The order of the low levels of BeHe⁴⁺ at R = 0.3 bohr

Two electrons move in the continuum around fixed nuclei: Be and He are a distance R apart, where R = 0.3. In atomic units Ĥ = h₁ + h₂ + 1/r₁₂, with h = −∇²/2 − 4/r_Be − 2/r_He. Energies omit the nuclear repulsion, 8/0.3 ≈ 26.667. The point group is C∞v, of whose rotations about the z axis only multiples of 45° are used to sort the states. Levels are numbered 1¹Σ⁺, 2¹Σ⁺, … in each sector. How much of their order can be proved?

Bounds are rounded outwards (lower ones down, upper ones up). Gaps come from the printed numbers.

The states of h below −0.94 are counted by the eigenvalues above 1 of its Birman–Schwinger kernel. Expanding that in 1300 Sturmians, with a bound on the rest, shows that eigenvalue number 31 is at most 0.893, so there are only 30: 10×σ + 6×π + 3×δ + φ. Gaussian orbitals |i⟩ approximate those, and 5×σ + 3×π + δ more allow for correlation. Bounds on their residuals prove h ≥ Σ eᵢ|i⟩⟨i| − 0.94(1 − P), where P projects on all 43. These are the main ones used below, with their radius about the centre of charge, their mean inverse distance from each kind of centre (which shows where they sit) and their e:

orbital | √⟨r²⟩ | ⟨1/r_Be⟩ | ⟨1/r_He⟩ | e
1σ | 0.363 | 4.42 | 3.40 | −14.030
2σ | 0.838 | 1.71 | 1.85 | −4.906
1π | 0.953 | 1.41 | 1.36 | −4.326
3σ | 1.22 | 1.27 | 1.13 | −3.952
4σ | 2.1 | 0.72 | 0.76 | −2.111
5σ | 1.9 | 0.68 | 0.68 | −2.020
2π | 1.9 | 0.67 | 0.67 | −2.009
1δ | 1.9 | 0.66 | 0.65 | −1.983
3π | 2.3 | 0.64 | 0.63 | −1.949
6σ | 2.6 | 0.60 | 0.55 | −1.833

Without repulsion a configuration has its bare energy, the sum of its e. A state with an electron outside P is only known to lie above −14.030 − 0.94 = −14.970, a ceiling on every bound from these orbitals. Bazley's projection restores part of the repulsion: by Cauchy–Schwarz, 1/r₁₂ is at least the operator that is (Q r₁₂ Q)⁻¹ on a set Q of configurations and 0 elsewhere, so that replacement lowers every level. Here Q holds all 1849 products, and the true Ĥ in the same space gives upper bounds (28 s). Each gap is relative to the level's distance below the one-electron ion at −14.027.

level | leading configuration (uncertified) | its bare energy | lower | upper | gap
1¹Σ⁺ | (1σ)² 99% | −14.030 − 14.030 = −28.060 | −25.433 | −25.269 | 1.5%
1³Σ⁺ | 1σ 2σ 98% | −14.030 − 4.906 = −18.936 | −17.653 | −17.636 | 0.47%
2¹Σ⁺ | 1σ 2σ 94% | −14.030 − 4.906 = −18.936 | −17.404 | −17.340 | 1.9%
1³Π | 1σ 1π 98% | −14.030 − 4.326 = −18.356 | −17.190 | −17.175 | 0.48%
1¹Π | 1σ 1π 95% | −14.030 − 4.326 = −18.356 | −17.053 | −17.013 | 1.3%
2³Σ⁺ | 1σ 3σ 98% | −14.030 − 3.952 = −17.982 | −17.045 | −17.035 | 0.33%
3¹Σ⁺ | 1σ 3σ 95% | −14.030 − 3.952 = −17.982 | −16.906 | −16.870 | 1.3%
3³Σ⁺ | 1σ 4σ 93% | −14.030 − 2.111 = −16.141 | −15.552 | −15.537 | 0.99%
4¹Σ⁺ | 1σ 4σ 86% | −14.030 − 2.111 = −16.141 | −15.498 | −15.466 | 2.2%
4³Σ⁺ | 1σ 5σ 93% | −14.030 − 2.020 = −16.050 | −15.444 | −15.420 | 1.7%
5¹Σ⁺ | 1σ 5σ 93% | −14.030 − 2.020 = −16.050 | −15.442 | −15.417 | 1.8%
2³Π | 1σ 3π 49% | −14.030 − 1.949 = −15.979 | −15.437 | −15.418 | 1.4%
2¹Π | 1σ 2π 93% | −14.030 − 2.009 = −16.039 | −15.435 | −15.412 | 1.7%
3³Π | 1σ 2π 50% | −14.030 − 2.009 = −16.039 | −15.428 | −15.413 | 1.1%
1³Δ | 1σ 1δ 94% | −14.030 − 1.983 = −16.013 | −15.421 | −15.400 | 1.5%
1¹Δ | 1σ 1δ 94% | −14.030 − 1.983 = −16.013 | −15.420 | −15.398 | 1.6%
3¹Π | 1σ 3π 87% | −14.030 − 1.949 = −15.979 | −15.394 | −15.370 | 1.8%
5³Σ⁺ | 1σ 6σ 93% | −14.030 − 1.833 = −15.863 | −15.384 | −15.371 | 0.97%

The same calculation puts every other level at −15.347 or above, so exactly 5·1 + 4·2 + 5·3 + 4·6 = 52 states lie lower, counting each level's spin and spatial degeneracy. The proved order is 1¹Σ⁺ < 1³Σ⁺ < 2¹Σ⁺ < 1³Π < {1¹Π, 2³Σ⁺} < 3¹Σ⁺ < 3³Σ⁺ < 4¹Σ⁺ < {4³Σ⁺, 5¹Σ⁺, 2³Π, 2¹Π, 3³Π, 1³Δ, 1¹Δ} < {3¹Π, 5³Σ⁺}, with overlapping enclosures in braces.

Separate Temple–Lehmann bounds with correlated Gaussians narrow 1¹Σ⁺ to [−25.27613443, −25.27612814], 1³Σ⁺ to [−17.63835, −17.637851], 2¹Σ⁺ to [−17.34579, −17.34543], 1³Π to [−17.177351, −17.177037], 1¹Π to [−17.017103, −17.016739], 2³Σ⁺ to [−17.03755, −17.03722] and 3¹Σ⁺ to [−16.87412, −16.87384]. That sharpens the order to 1¹Σ⁺ < 1³Σ⁺ < 2¹Σ⁺ < 1³Π < 2³Σ⁺ < 1¹Π < 3¹Σ⁺ < 3³Σ⁺ < 4¹Σ⁺ < {4³Σ⁺, 5¹Σ⁺, 2³Π, 2¹Π, 3³Π, 1³Δ, 1¹Δ} < {3¹Π, 5³Σ⁺}.

Where one configuration makes up at least half of both a triplet and a singlet of the same symmetry, the best of these enclosures test Hund's rule. The means are those of the pure configuration in each spin:

configuration | levels | ⟨r₁₂⟩ | ⟨1/r₁₂⟩ | singlet − triplet | lower level
1σ 2σ | 1³Σ⁺, 2¹Σ⁺ | 0.886, 0.781 | 1.35, 1.77 | [0.292061, 0.29292] | triplet
1σ 1π | 1³Π, 1¹Π | 0.970, 0.897 | 1.24, 1.48 | [0.159934, 0.160612] | triplet
1σ 3σ | 2³Σ⁺, 3¹Σ⁺ | 1.19, 1.17 | 0.982, 1.20 | [0.16310, 0.16371] | triplet
1σ 4σ | 3³Σ⁺, 4¹Σ⁺ | 2.01, 2.00 | 0.636, 0.724 | [0.039, 0.086] | triplet
1σ 5σ | 4³Σ⁺, 5¹Σ⁺ | 1.76, 1.76 | 0.672, 0.680 | [−0.022, 0.027] | undecided
1σ 2π | 3³Π, 2¹Π | 1.77, 1.77 | 0.666, 0.673 | [−0.022, 0.016] | undecided
1σ 1δ | 1³Δ, 1¹Δ | 1.80, 1.80 | 0.653, 0.659 | [−0.020, 0.023] | undecided